Ground-state bootstrap of two coupled Kerr oscillators with one-photon driving

Bosonic modes a and b have, with no cut-off on the number of quanta,
  H = a†²a² + a†a − (a† + a) + b†²b² − b†b − 0.5(a†b† + ab) + 0.5(a†b + b†a).
Bound its lowest eigenvalue E₀ on both sides.

Bounds, including derived ones, are rounded outwards (lower ones down, upper ones up). Widths and growth factors come from the printed numbers.

Means are taken in a ground state, averaged over complex conjugation, so they are real. The equations of motion are
  [a, H] = 2a†a² + a − 0.5b† + 0.5b − 1
  [b, H] = 2b†b² − 0.5a† + 0.5a − b
Stationarity, ⟨[O, H]⟩ = 0, gives
  O = a: 2⟨a†a²⟩ + ⟨a⟩ − 1 = 0
  O = b: 2⟨b†b²⟩ − ⟨b⟩ = 0
  O = a²: 4⟨a†a³⟩ + 4⟨a²⟩ + ⟨ab⟩ − ⟨b†a⟩ − 2⟨a⟩ = 0
  O = a†b: −2⟨a†b†a²⟩ + 2⟨b†²ab⟩ − 0.5⟨a²⟩ + 0.5⟨a†a⟩ − 2⟨b†a⟩ + 0.5⟨b²⟩ − 0.5⟨b†b⟩ + ⟨b⟩ = 0
  O = ab: 2⟨a†a²b⟩ + 2⟨b†ab²⟩ + 0.5⟨a²⟩ − 0.5⟨a†a⟩ + 0.5⟨b²⟩ − 0.5⟨b†b⟩ − ⟨b⟩ − 0.5 = 0
No operator lowers the ground energy, so ⟨O†[H, O]⟩ ≥ 0:
  O = a: −2⟨a†²a²⟩ − ⟨a†a⟩ + 0.5⟨ab⟩ − 0.5⟨b†a⟩ + ⟨a⟩ ≥ 0
  O = a†: 2⟨a†²a²⟩ + 5⟨a†a⟩ − 0.5⟨ab⟩ + 0.5⟨b†a⟩ − ⟨a⟩ + 1 ≥ 0
  O = b: −2⟨b†²b²⟩ + 0.5⟨ab⟩ − 0.5⟨b†a⟩ + ⟨b†b⟩ ≥ 0
  O = b†: 2⟨b†²b²⟩ − 0.5⟨ab⟩ + 0.5⟨b†a⟩ + 3⟨b†b⟩ − 1 ≥ 0
  O = a†a: 0.5⟨ab⟩ − 0.5⟨b†a⟩ + ⟨a⟩ ≥ 0
  O = a†b: 2⟨a†²b†a²b⟩ − 2⟨a†b†²ab²⟩ + 0.5⟨a†a²b⟩ − 0.5⟨a†b†a²⟩ + 6⟨a†b†ab⟩ − 0.5⟨b†ab²⟩ + 0.5⟨b†²ab⟩ − 2⟨b†²b²⟩ − ⟨b†ab⟩ + ⟨ab⟩ − 0.5⟨b†a⟩ + 2⟨b†b⟩ ≥ 0

By themselves, squares O†O with O above degree 2 add nothing, since their leading terms can't cancel. They count in the rows that impose both ⟨O†O⟩ ≥ 0 and ⟨O†[H, O]⟩ ≥ 0. The table has the least and greatest ⟨H⟩ that the constraints allow, for all O up to a degree, from exactly checked semidefinite duals. The width between them is relative to 0.796, the best upper bound's gain over the best coherent state, whose energy is about −1.311.

constraints | free moments | lower | upper | width | seconds
squares only | 37 | −2.134 | none | — | 0.03
both, degree 2 | 51 | −2.133 | −1.076 | 1.3 | 0.1
both, degree 3 | 120 | −2.10786 | −1.899 | 0.26 | 2
both, degree 4 | 228 | −2.107352864 | −2.107352860 | 5.0×10⁻⁹ | 25

A trial state with 30 oscillator states a mode gives E₀ ≤ −2.107352863. With constraints left out at degree 3, each bound's distance from the opposite end of the best interval, [−2.107352864, −2.107352863], grows by the factor in brackets:

restriction | lower | upper
O above degree 2 only annihilates | −2.119 (×23) | −1.267 (×4.0)
O above degree 2 has at most one creation operator | −2.1129 (×11) | −1.481 (×3.0)
no O above degree 2 mixes modes | −2.120 (×25) | −1.686 (×2.0)
⟨O†[H, O]⟩ ≥ 0 only to degree 2, stationarity kept | −2.1089 (×3.1) | −1.664 (×2.1)
⟨O†O⟩ only to degree 2 | −2.120 (×25) | −1.823 (×1.4)

With ⟨H⟩ at most the trial state's energy, the constraints bound other means, beside uncertified values.

mean of | certified at degree 3 | an optimum with squares only
a†a | [0.54267, 0.54351] | 0.56
b†b | [1.0612, 1.0699] | 1.15
a†²a² | [0.13613, 0.13666] | 0.14
a† + a | [1.1729, 1.1742] | 1.16
a†² + a² | [0.1912, 0.1937] | 0.16
a†b + b†a | [−0.6046, −0.5964] | −0.69
a†b† + ab | [0.892, 0.904] | 0.97
a†b†ab | [0.6066, 0.6119] | 0.68

The best coherent state, rounded to a = 0.5 − 0.4i and b = 0.9i, gives E₀ ≤ −1.295. On the Fock states |0, 1⟩, |0, 2⟩, |1, 1⟩, |1, 2⟩, |2, 2⟩,
  H = [−1, 0, −1, −0.5√2, 0; 0, 0, 0.5√2, −1, 0; −1, 0.5√2, 0, 0, −1; −0.5√2, −1, 0, 1, −√2; 0, 0, −1, −√2, 4],
and the vector (1, −0.09, 0.66, 0.31, 0.19) gives E₀ ≤ −1.88. The ratio ⟨a†²a²⟩/⟨a†a⟩² is in [0.4608, 0.4641], so the number distribution is narrower than Poisson's. The variance of a + a† is in [0.8977, 0.9051], below the vacuum's 1. The covariance of a†a and b†b is positive, in [0.025, 0.037].